Band bottom of a face-centred cubic array of quantum dots with space group Fm3̄m

A particle in the infinite continuum has H = −∇²/(4π²) + V. The cell is spanned by perpendicular vectors of length 1, with extra translations (0, 1/2, 1/2), (1/2, 0, 1/2) and (1/2, 1/2, 0). With centres in fractional coordinates, V = −0.8 in a cube of side 0.12 (parallel to the axes) centred at (0, 0, 0); V = −0.8 in cubes of side 0.24 (parallel to the axes) centred at (1/4, 1/4, 1/4) and (1/4, 1/4, 3/4); and V = 0 elsewhere. Bound its least energy E₀.

Bounds are rounded outwards (lower ones down, upper ones up), and each term in a sum's upper bound is rounded up. Percentage widths come from the printed numbers.

The cubes fill f = 4×0.12³ ≈ 0.006912 and 8×0.24³ ≈ 0.110592 of the cell. So ⟨V⟩ ≈ −0.0940032, its variance is σ² ≈ 0.06637, and −0.8 ≤ E₀ ≤ −0.09400. Wave vectors are listed in the reciprocal basis, so exp(2πi G·r) is periodic for integers G = (h, j, l) that are all even or all odd, and |G|² = h² + j² + l². The ground state is periodic, and every wave but the constant has kinetic energy t = |G|² ≥ 3. Temple's bound is ⟨V⟩ − σ²/(3 − 0.8 − ⟨V⟩) ≥ −0.1230. Capping all those t at 3 lowers H to 3 + V minus 3 times the projector on the constant. So E is a lower bound if 3 + V − E is positive, with harmonic mean at least 3. At E = −0.12148 that mean is 1/(0.006912/2.32148 + 0.110592/2.32148 + 0.882496/3.12148) ≈ 3.000002.

The Fourier coefficients are V(G) = Σ V f F S, where F is the product of sin x/x at x = π × side × each Cartesian component of G, and S is the mean of exp(−2πi G·r) over the centres. Let w sum |V(G)|² over a set of equivalent G, so that by Parseval the w total σ². Off the constant, H ≥ t − 0.8, so by the Schur complement any E below 2.2 with Σ w/(t − 0.8 − E) ≤ ⟨V⟩ − E is a lower bound. Try E = −0.10373, with F and w calculated from unrounded values:

G | count | t | F | S | w | w/(t − 0.69627) ≤
(1, 1, 1) | 8 | 3 | 0.931, 0.748 | 1, 0 | 0.000212 | 0.000093
(2, 0, 0) | 6 | 4 | 0.908, 0.662 | 1, −1 | 0.0171958 | 0.005205
(2, 2, 0) | 12 | 8 | 0.824, 0.438 | 1, 1 | 0.022511 | 0.003083
(3, 1, 1) | 24 | 11 | 0.763, 0.281 | 1, 0 | 0.000427 | 0.000042
(2, 2, 2) | 8 | 12 | 0.748, 0.290 | 1, −1 | 0.003702 | 0.000328
(4, 0, 0) | 6 | 16 | 0.662, 0.042 | 1, 1 | 0.000323 | 0.000022
(3, 3, 1) | 24 | 19 | 0.625, 0.105 | 1, 0 | 0.000287 | 0.000016
(4, 2, 0) | 24 | 20 | 0.601, 0.028 | 1, −1 | 1.90×10⁻⁵ | 0.000001

The remaining 0.02169, or 33% of σ², has t ≥ 24 and adds at most 0.000931. The total, 0.009721, is under ⟨V⟩ − E ≥ 0.009726, so E₀ ≥ −0.10373, which beats −0.12148.

Now keep all waves below t = Λ, and write [g] for a function's matrix in them. Schur's bound subtracts ([V²] − [V]²)/(Λ − 0.8 − E) from [V]. Capping the kinetic energy at Λ replaces [V] by [1/(Λ + V − E)]⁻¹ − Λ + E, since a positive g is at least [1/g]⁻¹. Either way, E is a lower bound if t plus that matrix has no eigenvalue below E.

waves | Λ | Ritz (upper) | Schur | capped | width/(⟨V⟩ − E₀) | time
1 | 3 | −0.094 | −0.123 | −0.122 | 330% | 4 ms
15 | 8 | −0.0985 | −0.1059 | −0.1056 | 84% | 6 ms
59 | 16 | −0.1021 | −0.1038 | −0.1038 | 20% | 14 ms
169 | 32 | −0.10225 | −0.10299 | −0.10298 | 8.6% | 59 ms
411 | 56 | −0.10249 | −0.10274 | −0.10274 | 2.9% | 0.3 s
965 | 99 | −0.10250 | −0.10264 | −0.10264 | 1.6% | 2.4 s

So −0.10264 ≤ E₀ ≤ −0.10250. The table's percentages take ⟨V⟩ − E₀ as 0.0084968. From 169 waves on, the width falls about as Λ^−1.5. The Ritz state has kinetic energy 0.0092, and 0.69% and 13% of its weight in the two sets of cubes, which fill 0.69% and 11%.

Second-order perturbation theory has Σw/t ≈ 0.000071 + 0.004299 + 0.002814 + 0.000039 + 0.000309 + 0.000020 + 0.000015 + 0.000001, plus at most 0.000904. Its energy, in [−0.10248, −0.10157], is provably too high.

At other strengths:

V scaled by | ⟨V⟩ | capped, one wave | E₀ from 411 waves
−1 | 0.09400 | 0.07572 | [0.08657, 0.08678]
0.25 | −0.02350 | −0.02496 | [−0.024014, −0.023999]
1 | −0.09400 | −0.12148 | [−0.10274, −0.10249]
4 | −0.37601 | −1.16679 | [−0.5592, −0.5538]